Intermediate Hamiltonians for a harmonic trap with a Gaussian plug

In the continuum in three dimensions, H = −½∇² + V(r) (ħ = 1, unit mass), with V(r) = r²/2 + 20e^(−2r²). Bound the lowest level E with ℓ = 0 and with ℓ = 1, by splitting off a solvable harmonic Hamiltonian H₀ and projecting the rest on N functions. Errors, in brackets, are relative to the kinetic energy.

Bounds are rounded outwards (lower ones down, upper ones up). Errors come from the printed numbers.

Write H = H₀ + W with W > 0. By Cauchy–Schwarz, W ≥ Σ|i⟩(B⁻¹)ᵢⱼ⟨j| for any N functions, where Bᵢⱼ = ⟨i|1/W|j⟩. Bazley takes H₀'s lowest eigenstates, so the levels are bounded below by those of an N×N matrix, but capped at the first level of H₀ that is left out. Ritz's upper bound uses ⟨i|W|j⟩ in place of B⁻¹. Integrals and eigenvalues are enclosed in interval arithmetic, and errors are measured from the middle of a validated node count's interval. The tables give that matrix's lowest eigenvalue, the cap, and the resulting bounds.

For ℓ = 0, 2.70846 < E < 2.70847, with a kinetic energy near 0.643, and the next level is between 4.9964 and 4.9965, with a kinetic energy near 1.65. The base potential 0.5r² − 0.25 leaves W = 0.25 + 20e^(−2r²). H₀'s levels begin 5/4, 3.25 and 5.25, and its first two reduced radial functions are r e^(−r²/2) and (1 − 2r²/3)r e^(−r²/2). In the first, ⟨1/W⟩ ≈ 1.102385, whose inverse 0.907124 replaces ⟨W⟩ = 1/4 + 20√3/9 ≈ 4.09900. For N = 2, with normalized functions, B ≈ [[1.10238, −1.18165], [−1.18165, 2.64243]] and B⁻¹ ≈ [[1.74226, 0.779111], [0.779111, 0.726845]].
N | matrix's lowest | cap | lower | Ritz | lower, next level
1 | 2.1571 | 3.25 | 2.157 (86%) | 5.35 (411%) | 3.25 (106%)
2 | 2.5629 | 5.25 | 2.562 (23%) | 2.727 (2.9%) | 4.40 (36%)
3 | 2.6729 | 7.25 | 2.672 (5.7%) | 2.719 (1.6%) | 4.86 (8.3%)
4 | 2.6858 | 9.25 | 2.685 (3.6%) | 2.7181 (1.5%) | 4.951 (2.8%)
6 | 2.6882 | 53/4 | 2.688 (3.2%) | 2.7123 (0.60%) | 4.959 (2.3%)

Lowering the base to 0.5r² − 3.2 makes W more nearly constant, but lowers the caps. In its lowest state, ⟨1/W⟩ ≈ 0.193476, whose inverse 5.16860 replaces ⟨W⟩ = 3.2 + 20√3/9 ≈ 7.04900. For N = 2, with normalized functions, B ≈ [[0.193476, −0.0763250], [−0.0763250, 0.243271]] and B⁻¹ ≈ [[5.89868, 1.85068], [1.85068, 4.69128]].
N | matrix's lowest | cap | lower | Ritz | lower, next level
1 | 3.4686 | 0.3 | 0.30 (375%) | 5.35 (411%) | 0.30 (285%)
2 | 2.70234 | 2.3 | 2.300 (64%) | 2.727 (2.9%) | 2.30 (163%)
3 | 2.70072 | 4.3 | 2.7007 (1.2%) | 2.719 (1.6%) | 4.30 (42%)
4 | 2.70075 | 6.3 | 2.7007 (1.2%) | 2.7181 (1.5%) | 4.983 (0.82%)
6 | 2.702999 | 10.3 | 2.7029 (0.87%) | 2.7123 (0.60%) | 4.985 (0.69%)
The cap sets the lower bound on E at N = 1 and 2.
The lowered base gives the better lower bound on E at N = 3, 4 and 6.

For ℓ = 1, 3.092680 < E < 3.092681, with a kinetic energy near 0.998, and the next level is between 5.34184 and 5.34185, with a kinetic energy near 1.98. With the base 0.5r² − 0.25, H₀'s levels begin 9/4, 4.25 and 6.25, and its first two reduced radial functions are r²e^(−r²/2) and (1 − 2r²/5)r²e^(−r²/2). In the first, ⟨1/W⟩ ≈ 2.06720, whose inverse 0.483746 replaces ⟨W⟩ = 1/4 + 20√3/27 ≈ 1.533001. For N = 2, with normalized functions, B ≈ [[2.06720, −1.27911], [−1.27911, 2.74831]] and B⁻¹ ≈ [[0.679403, 0.316206], [0.316206, 0.511027]].
N | matrix's lowest | cap | lower | Ritz | lower, next level
1 | 2.7337 | 4.25 | 2.733 (36%) | 3.784 (69%) | 4.25 (55%)
2 | 2.8764 | 6.25 | 2.876 (22%) | 3.156 (6.3%) | 4.81 (27%)
3 | 2.9934 | 8.25 | 2.993 (10%) | 3.106 (1.3%) | 5.02 (16%)
4 | 3.0555 | 41/4 | 3.055 (3.8%) | 3.0951 (0.24%) | 5.19 (7.7%)
6 | 3.08831 | 57/4 | 3.0883 (0.44%) | 3.09333 (0.065%) | 5.322 (1.0%)

Lowering the base to 0.5r² − 3.2 makes W more nearly constant, but lowers the caps. In its lowest state, ⟨1/W⟩ ≈ 0.255795, whose inverse 3.90938 replaces ⟨W⟩ = 3.2 + 20√3/27 ≈ 4.483001. For N = 2, with normalized functions, B ≈ [[0.2557952, −0.05120027], [−0.05120027, 0.2584934]] and B⁻¹ ≈ [[4.07077, 0.806305], [0.806305, 4.02828]].
N | matrix's lowest | cap | lower | Ritz | lower, next level
1 | 3.2094 | 1.3 | 1.30 (180%) | 3.784 (69%) | 1.30 (204%)
2 | 3.0814 | 3.3 | 3.081 (1.2%) | 3.156 (6.3%) | 3.30 (103%)
3 | 3.08364 | 5.3 | 3.0836 (0.91%) | 3.106 (1.3%) | 5.300 (2.1%)
4 | 3.08896 | 7.3 | 3.0889 (0.38%) | 3.0951 (0.24%) | 5.330 (0.60%)
6 | 3.09160 | 11.3 | 3.0916 (0.11%) | 3.09333 (0.065%) | 5.3392 (0.13%)
The cap sets the lower bound on E at N = 1.
The lowered base gives the better lower bound on E at N = 2, 3, 4 and 6.